The lowest band of a two-dimensional electron in a reversing magnetic field

H = −∂²/∂x² + (−i∂/∂y − A(x))² acts in the continuum plane. The field B = A′ is 1 for x < 0, −1 for 0 < x < 1.5 and 1 for x > 1.5, and A(0) = 0. Enclose E, the bottom of the spectrum.

Bounds are rounded outwards (lower ones down, upper ones up), and the least values of G and the parabolas' minima are rounded down. Gaps come from the printed numbers.

Here A = x, −x and x − 3 in turn. For ψ = e^(iky)f(x), the potential for f is (A − k)², with lowest level E(k). The commutator of the two velocities gives H ≥ B ≥ −1. Keeping some kinetic energy, H ≥ −0.8775∂²/∂x² + 0.35B, a potential with steps 0.35, −0.35 and 0.35 whose spectrum starts above 0.148.

From above, take f = 12 + x − x² on −3 < x < 4, and 0 elsewhere.
x | ∫f² | ∫f′² | ∫Af² | ∫A²f²
−3 to 0 | 2061/10 | 57 | −3699/20 | 8667/35
0 to 1.5 | 17289/80 | 3/2 | −101601/640 | 699273/4480
1.5 to 4 | 6625/48 | 335/6 | −41375/384 | 325375/2688
The best k is ⟨A⟩ ≈ −0.805823, with energy 0.2041 + 0.9367 − 0.6494, so E ≤ 0.492.

At k = −0.8, for any continuous F, expanding ∫(f′ + Ff)² ≥ 0 bounds E(k) by the least of G = F′ − F² + (A + 0.8)².
x | F | G | least
below −1.5 | 0.2 + 0.8x | 1.4 + 1.28x + 0.36x² | 0.262
−1.5 to −1 | 0.14 + 0.76x | 1.3804 + 1.3872x + 0.4224x² | 0.250
−1 to −0.5 | −0.02 + 0.6x | 1.2396 + 1.624x + 0.64x² | 0.255
−0.5 to 0 | −0.2 + 0.24x | 0.84 + 1.696x + 0.9424x² | 0.227
0 to 0.5 | −0.2 + 0.16x | 0.76 − 1.536x + 0.9744x² | 0.235
0.5 to 1 | −0.24 + 0.24x | 0.8224 − 1.4848x + 0.9424x² | 0.237
1 to 1.5 | −0.2 + 0.2x | 0.8 − 1.52x + 0.96x² | 0.240
1.5 to 2 | −0.26 + 0.24x | 5.0124 − 4.2752x + 0.9424x² | 0.231
2 to 2.5 | −0.42 + 0.32x | 4.9836 − 4.1312x + 0.8976x² | 0.230
2.5 to 3 | −0.32 + 0.28x | 5.0176 − 4.2208x + 0.9216x² | 0.225
above 3 | −2.48 + x | −0.3104 + 0.56x | 1.369
So E(−0.8) ≥ 0.225, against an uncertified estimate of 0.427.

Outside −4 ≤ k ≤ 2.5, |A − k| ≥ 2.5 for 0 ≤ x ≤ 1.5. Any zero of A − k then has 2.5 magnetic lengths of uniform field on each side. Cut out with Neumann ends, that oscillator starts above 0.98|B|, and the potential is higher everywhere else, so E(k) ≥ 0.98. In between, E(k) − k² is a minimum of functions linear in k, so it's concave and lies above its chords. Fine step potentials bound E(k) at each node:
k | E(k) ≥ | parabola below E back to the last node (rounded) | its minimum
−4 | 0.999 | – | –
−3.2 | 0.999 | k² + 7.2000k + 13.7990 | 0.839 at −3.60
−2.4 | 0.998 | k² + 5.5988k + 8.6750 | 0.838 at −2.80
−1.5 | 0.801 | k² + 3.6811k + 4.0727 | 0.685 at −1.84
−1 | 0.470 | k² + 1.8380k + 1.3080 | 0.470 at −1
−0.78 | 0.425 | k² + 1.5755k + 1.0455 | 0.424 at −0.79
−0.7 | 0.426 | k² + 1.4925k + 0.9808 | 0.423 at −0.746
−0.3 | 0.570 | k² + 1.3600k + 0.8880 | 0.425 at −0.68
0.7 | 0.996 | k² + 0.0260k + 0.4878 | 0.487 at −0.01
1.6 | 0.999 | k² − 2.2967k + 2.1137 | 0.794 at 1.15
2.5 | 0.999 | k² − 4.1000k + 4.9990 | 0.796 at 2.05
The weakest stretch, −0.78 to −0.7, gives E ≥ 0.423.

Finite elements at k = −0.75 give E ≤ 0.425091. Adding nodes where the bound is weakest, with each E(k) bounded to five places:
nodes | weakest k | lower | gap/max abs(B) | seconds
2 | −0.75 | −9.6 | 10 | 0.9
4 | −2.41 | −1.6 | 2.0 | 2
7 | −1.51 | 0.20 | 0.23 | 2
11 | −0.75 | 0.42462 | 4.7e-4 | 3
12 | −0.74 | 0.424993 | 9.8e-5 | 3
With 12 nodes, the parabolas stay above the unrounded upper bound outside [−0.78, −0.7], so any minimizing k lies there.

At k = −0.75, ⟨x⟩ ≈ 0.75, ⟨(A − k)²⟩ ≈ 0.232 and E″ ≈ 1.5, and the regions hold 0.2779, 0.4442 and 0.2779 of the state (uncertified). The band dips at least 0.574 below the bulk Landau level 1.